At which order in the interaction does each density-matrix bound fail? H₂BNHCHO, (4e, 4o)

The model geometry is planar Cs, with these bond lengths in Å: C–O 1.20; C–N 1.40; B–N 1.42; C–H1 1.11; N–H2 1.01; B–H3 1.20; B–H4 1.20. Angles: B–N–C 126°, O–C–N 126°, H2–N–C 114°, H1–C–N 112°, H3–B–N 120°, H4–B–N 117°. Dihedrals: B–N–C–O 0°, H3–B–N–C 0°. H is the Coulomb Hamiltonian of 4 electrons in the 4 active orbitals of a ¹A′ CASSCF/cc-pVDZ solution, with 13 inner orbitals (12 a′, 1 a″) kept full. The orbitals listed are the canonical Hartree–Fock orbitals of this H. This finite model is defined by its integrals in double precision, and its lower bounds say nothing about the continuum.

Orbitals (Cs labels; main atomic weights):
1 (a′): σ(C–O); O 2p 63%, C 2p 25%
2 (a″): π(C–O); O 2p 68%, C 2p 29%
3 (a″): π*(C–O); C 2p 58%, O 2p 29%
4 (a′): σ*(C–O); C 2p 27%, C 2s 25%, O 2p 23%, non-valence 10%

The determinant Φ with occupations |2200⟩ lies at −194.2392 hartree. E is H's lowest singlet eigenvalue, in millihartree (mEh) from there, and −E will be called the correlation energy. Now let F be Φ's Fock operator and H(λ) = F + λ(H − F), with integrals again in double precision. E(λ) is its lowest singlet eigenvalue minus ⟨Φ|H(λ)|Φ⟩. How do the lower bounds on E(λ)/λ² depend on λ?

Energy bounds are rounded outwards (lower ones down, upper ones up). The gaps and percentages that follow come from the printed numbers, and are rounded up where marked ≤.

⟨H⟩ is linear in the one- and two-electron density matrices (the moments), so its minimum under conditions that every state obeys is a lower bound, here certified in interval arithmetic. The minimizing moments are called the optimum. With annihilators a, occupations n = a†a and their total N, ⟨B†B⟩ ≥ 0 for any linear combination B of monomials aa (D), a†a† (Q) or a†a (G). For aaa (T1) or a†aa (T2), the three-electron terms cancel in ⟨B†B + BB†⟩ ≥ 0. The moments are spin-invariant, and obey the sum rules ⟨X(N − 4)⟩ = ⟨XS_z⟩ = 0 for X = 1 or a†a.

The orbital energies are −900, −518, 362, 1038 mEh. As λ → 0, E/λ² tends to the MP2 energy. In it, moving electrons i,j → a,b gives −c(x² + y² − xy)/Δ, with the repulsion integrals x = (i,a|j,b) and y = (i,b|j,a), the rise Δ in orbital energies, and c = 1, 2 or 4 orderings of the indices. The largest terms are:
1,2 → 3,4: (1,3|2,4) = −26 and (1,4|2,3) = −150, so −4×(26² + 150² − 26×150)/2818 = −27.4
2,2 → 3,3: (2,3|2,3) = 179, so −179²/1760 = −18.2
1,1 → 4,4: (1,4|1,4) = 200, so −200²/3876 = −10.3
From unrounded integrals, all terms add up to −56.65 (uncertified).

Bounds on E/λ², from above by the numerically exact full-CI state Ψ, with each gap as a share of that correlation energy. Pauli caps each spin orbital at one electron, and – was not solved.
λ | weight of Φ | upper | D+Pauli | DQ | DG | DQG | DQG+T1 | DQG+T1+T2
1/32 | 0.99998 | −56.9503 | −3619 (6255%) | −156.2 (174%) | −57.918 (1.7%) | −57.0182 (0.12%) | −56.9509 (0.0011%) | –
1/16 | 0.99991 | −57.2537 | −1877 (3178%) | −157.8 (176%) | −58.234 (1.7%) | −57.3255 (0.13%) | −57.2560 (0.0040%) | –
1/8 | 0.9996 | −57.8719 | −1009 (1644%) | −161.0 (178%) | −58.881 (1.7%) | −57.9566 (0.15%) | −57.8808 (0.015%) | −57.8720 (≤ 0.00018%)
1/4 | 0.9984 | −59.1576 | −580 (880%) | −167.8 (184%) | −60.246 (1.8%) | −59.2897 (0.22%) | −59.1945 (0.062%) | −59.1577 (≤ 0.00017%)
1/2 | 0.9929 | −61.9629 | −376 (507%) | −182.7 (195%) | −63.313 (2.2%) | −62.295 (0.54%) | −62.1202 (0.25%) | −61.9631 (≤ 0.00033%)
1 | 0.963 | −68.9999 | −300 (335%) | −217.8 (216%) | −71.42 (3.5%) | −70.367 (2.0%) | −69.665 (0.96%) | −69.0410 (0.060%)
2 | 0.608 | −101.837 | −344 (238%) | −328 (222%) | −105.49 (3.6%) | −104.62 (2.7%) | −102.473 (0.62%) | −102.155 (0.31%)
−1/2 | 0.9952 | −52.2784 | −526 (906%) | −133.2 (155%) | −53.232 (1.8%) | −52.488 (0.40%) | −52.3926 (0.22%) | −52.2787 (0.00057%)
−1 | 0.984 | −48.5328 | −322 (563%) | −116.6 (140%) | −49.667 (2.3%) | −49.049 (1.1%) | −48.907 (0.77%) | −48.5348 (0.0041%)
seconds at λ = 1 | – | – | 0.01 | 0.01 | 0.02 | 0.02 | 0.02 | 0.05

If a gap in E goes as λᵖ, then doubling λ multiplies the gap in E/λ² by 2ᵖ⁻².
conditions | λ | p
D+Pauli | 1/32 to 1/16 | 2 + log₂(1819.7463/3562.0497) = 1.0
DQ | 1/32 to 1/16 | 2 + log₂(100.5463/99.2497) = 2.0
DG | 1/32 to 1/16 | 2 + log₂(0.9803/0.9677) = 2.0
DQG | 1/32 to 1/16 | 2 + log₂(0.0718/0.0679) = 2.1
DQG+T1 | 1/16 to 1/8 | 2 + log₂(0.0089/0.0023) = 4.0
To judge by these couplings: D+Pauli fails already at first order; DQ, DG and DQG get the second-order (MP2) term wrong; DQG+T1 has an error that falls much faster than λ²; DQG+T1+T2 is too tight to measure.

An eigenvalue is the least value of a condition's mean square over B with coefficients of norm 1. These are uncertified, like the moments below (– if above −10⁻⁵).
λ | 1/8 | 1/4 | 1/2 | 1 | 2 | −1/2 | −1
G at the DQ optimum | −0.0037 | −0.016 | −0.070 | −0.30 | −1.0 | −0.038 | −0.11
T1 at the DQG optimum | −0.00002 | −0.00007 | −0.00030 | −0.0015 | −0.016 | −0.00009 | −0.00014
T2 at the DQG optimum | −0.00003 | −0.00012 | −0.00049 | −0.0027 | −0.024 | −0.00014 | −0.00027

At λ = 1/4, the DQ optimum violates G, for example on orbitals 1 [σ(C–O)], 2 [π(C–O)], 3 [π*(C–O)] and 4 [σ*(C–O)]. Take B₁ = a†₄↓a₁↓, B₂ = a†₃↑a₂↑ and B₃ = a†₁↑a₄↑.
rounded mean of | Ψ | DQ
B₁†B₁ = n₁↓(1−n₄↓) = n₁↓ − n₁↓n₄↓ | 0.9995 | 0.9980
B₂†B₂ = n₂↑(1−n₃↑) = n₂↑ − n₂↑n₃↑ | 0.9989 | 0.9980
B₃†B₃ = (1−n₁↑)n₄↑ = n₄↑ − n₁↑n₄↑ | 0.0005 | 0.0020
B₁†B₂ = a†₁↓a₄↓a†₃↑a₂↑ = −a†₁↓a†₃↑a₄↓a₂↑ | −0.0005 | 0.0000
B₁†B₃ = a†₁↓a₄↓a†₁↑a₄↑ = a†₁↑a†₁↓a₄↓a₄↑ | −0.0135 | −0.0454
B₂†B₃ = a†₂↑a₃↑a†₁↑a₄↑ = −a†₁↑a†₂↑a₄↑a₃↑ | 0.0111 | 0.0448
For B = B₁ − B₂ + 16B₃, the last column gives ⟨B†B⟩ = 0.9980 + 0.9980 + 256×0.0020 − 2×0.0000 − 32×0.0454 − 32×0.0448 = −0.3784, against 1.3402 in Ψ.

At λ = 1/4, the DQG optimum violates T1, for example on orbitals 1 [σ(C–O)], 2 [π(C–O)], 3 [π*(C–O)] and 4 [σ*(C–O)]. Take B₁ = a₄↑a₃↑a₁↓ and B₂ = a₃↓a₃↑a₂↑ (braces are anticommutators).
rounded mean of | Ψ | DQG
{B₁†, B₁} = n₁↓n₃↑n₄↑ + (1−n₁↓)(1−n₃↑)(1−n₄↑) = 1 − n₁↓ − n₃↑ − n₄↑ + n₁↓n₃↑ + n₁↓n₄↑ + n₃↑n₄↑ | 0.000245 | 0.000251
{B₂†, B₂} = n₂↑n₃↑n₃↓ + (1−n₂↑)(1−n₃↑)(1−n₃↓) | 0.000015 | −0.000005
{B₁†, B₂} = [n₃↑ + (1−n₃↑)]a†₁↓a†₄↑a₃↓a₂↑ = a†₁↓a†₄↑a₃↓a₂↑ | −0.000061 | −0.000097
The last column's −0.000005 for B₂ is already impossible, and the cross term makes it worse. For B = B₁ + 2B₂, ⟨B†B + BB†⟩ = 0.000251 − 4×0.000005 − 4×0.000097 = −0.000157, against 0.000061 in Ψ.

At λ = 2, the DQ optimum violates G, for example on orbitals 1 [σ(C–O)], 2 [π(C–O)], 3 [π*(C–O)] and 4 [σ*(C–O)]. Take B₁ = a†₂↑a₁↑ and B₂ = a†₃↓a₄↓.
rounded mean of | Ψ | DQ
B₁†B₁ = n₁↑(1−n₂↑) = n₁↑ − n₁↑n₂↑ | 0.299 | 0.003
B₂†B₂ = (1−n₃↓)n₄↓ = n₄↓ − n₃↓n₄↓ | 0.062 | 0.003
B₁†B₂ = a†₁↑a₂↑a†₃↓a₄↓ = a†₁↑a†₃↓a₄↓a₂↑ | 0.092 | 0.748
In the last column the cross term's size exceeds the Cauchy–Schwarz limit √(0.003×0.003) = 0.003. For B = B₁ − B₂, ⟨B†B⟩ = 0.003 + 0.003 − 2×0.748 = −1.490, against 0.177 in Ψ.

At λ = 2, the DQG optimum violates T1, for example on orbitals 1 [σ(C–O)], 2 [π(C–O)], 3 [π*(C–O)] and 4 [σ*(C–O)]. Take B₁ = a₃↑a₁↓a₁↑ and B₂ = a₄↑a₂↓a₁↑.
rounded mean of | Ψ | DQG
{B₁†, B₁} = n₁↑n₁↓n₃↑ + (1−n₁↑)(1−n₁↓)(1−n₃↑) = 1 − n₁↑ − n₁↓ − n₃↑ + n₁↑n₁↓ + n₁↑n₃↑ + n₁↓n₃↑ | 0.302 | 0.329
{B₂†, B₂} = n₁↑n₂↓n₄↑ + (1−n₁↑)(1−n₂↓)(1−n₄↑) | 0.036 | 0.018
{B₁†, B₂} = [n₁↑ + (1−n₁↑)]a†₁↓a†₃↑a₄↑a₂↓ = a†₁↓a†₃↑a₄↑a₂↓ | 0.092 | 0.088
In the last column the cross term's size exceeds the Cauchy–Schwarz limit √(0.329×0.018) = 0.077. For B = B₁ − 3B₂, ⟨B†B + BB†⟩ = 0.329 + 9×0.018 − 6×0.088 = −0.037, against 0.074 in Ψ.

At λ = −1, the DG optimum violates Q, for example on orbitals 1 [σ(C–O)], 2 [π(C–O)], 3 [π*(C–O)] and 4 [σ*(C–O)]. Take B₁ = a†₄↑a†₄↓, B₂ = a†₃↑a†₃↓, B₃ = a†₂↑a†₂↓ and B₄ = a†₁↑a†₁↓.
rounded mean of | Ψ | DG
B₁†B₁ = (1−n₄↑)(1−n₄↓) = 1 − n₄↑ − n₄↓ + n₄↑n₄↓ | 0.9901 | 0.9902
B₂†B₂ = (1−n₃↑)(1−n₃↓) = 1 − n₃↑ − n₃↓ + n₃↑n₃↓ | 0.9855 | 0.9856
B₃†B₃ = (1−n₂↑)(1−n₂↓) = 1 − n₂↑ − n₂↓ + n₂↑n₂↓ | 0.0065 | 0.0070
B₄†B₄ = (1−n₁↑)(1−n₁↓) = 1 − n₁↑ − n₁↓ + n₁↑n₁↓ | 0.0020 | 0.0023
B₁†B₂ = a₄↓a₄↑a†₃↑a†₃↓ = a†₃↑a†₃↓a₄↓a₄↑ | 0.0009 | 0.0019
B₁†B₃ = a₄↓a₄↑a†₂↑a†₂↓ = a†₂↑a†₂↓a₄↓a₄↑ | 0.0082 | 0.0144
B₁†B₄ = a₄↓a₄↑a†₁↑a†₁↓ = a†₁↑a†₁↓a₄↓a₄↑ | 0.0439 | 0.0487
B₂†B₃ = a₃↓a₃↑a†₂↑a†₂↓ = a†₂↑a†₂↓a₃↓a₃↑ | 0.0795 | 0.0831
B₂†B₄ = a₃↓a₃↑a†₁↑a†₁↓ = a†₁↑a†₁↓a₃↓a₃↑ | 0.0064 | 0.0149
B₃†B₄ = a₂↓a₂↑a†₁↑a†₁↓ = a†₁↑a†₁↓a₂↓a₂↑ | 0.0009 | 0.0006
For B = B₁ + B₂ − 11B₃ − 11B₄, the last column gives ⟨B†B⟩ = 0.9902 + 0.9856 + 121×0.0070 + 121×0.0023 + 2×0.0019 − 22×0.0144 − 22×0.0487 − 22×0.0831 − 22×0.0149 + 242×0.0006 = −0.2941, against 0.1877 in Ψ.

The DQ gap is 61 times the DG gap with repulsion (λ = 1), and 60 times it with attraction (λ = −1).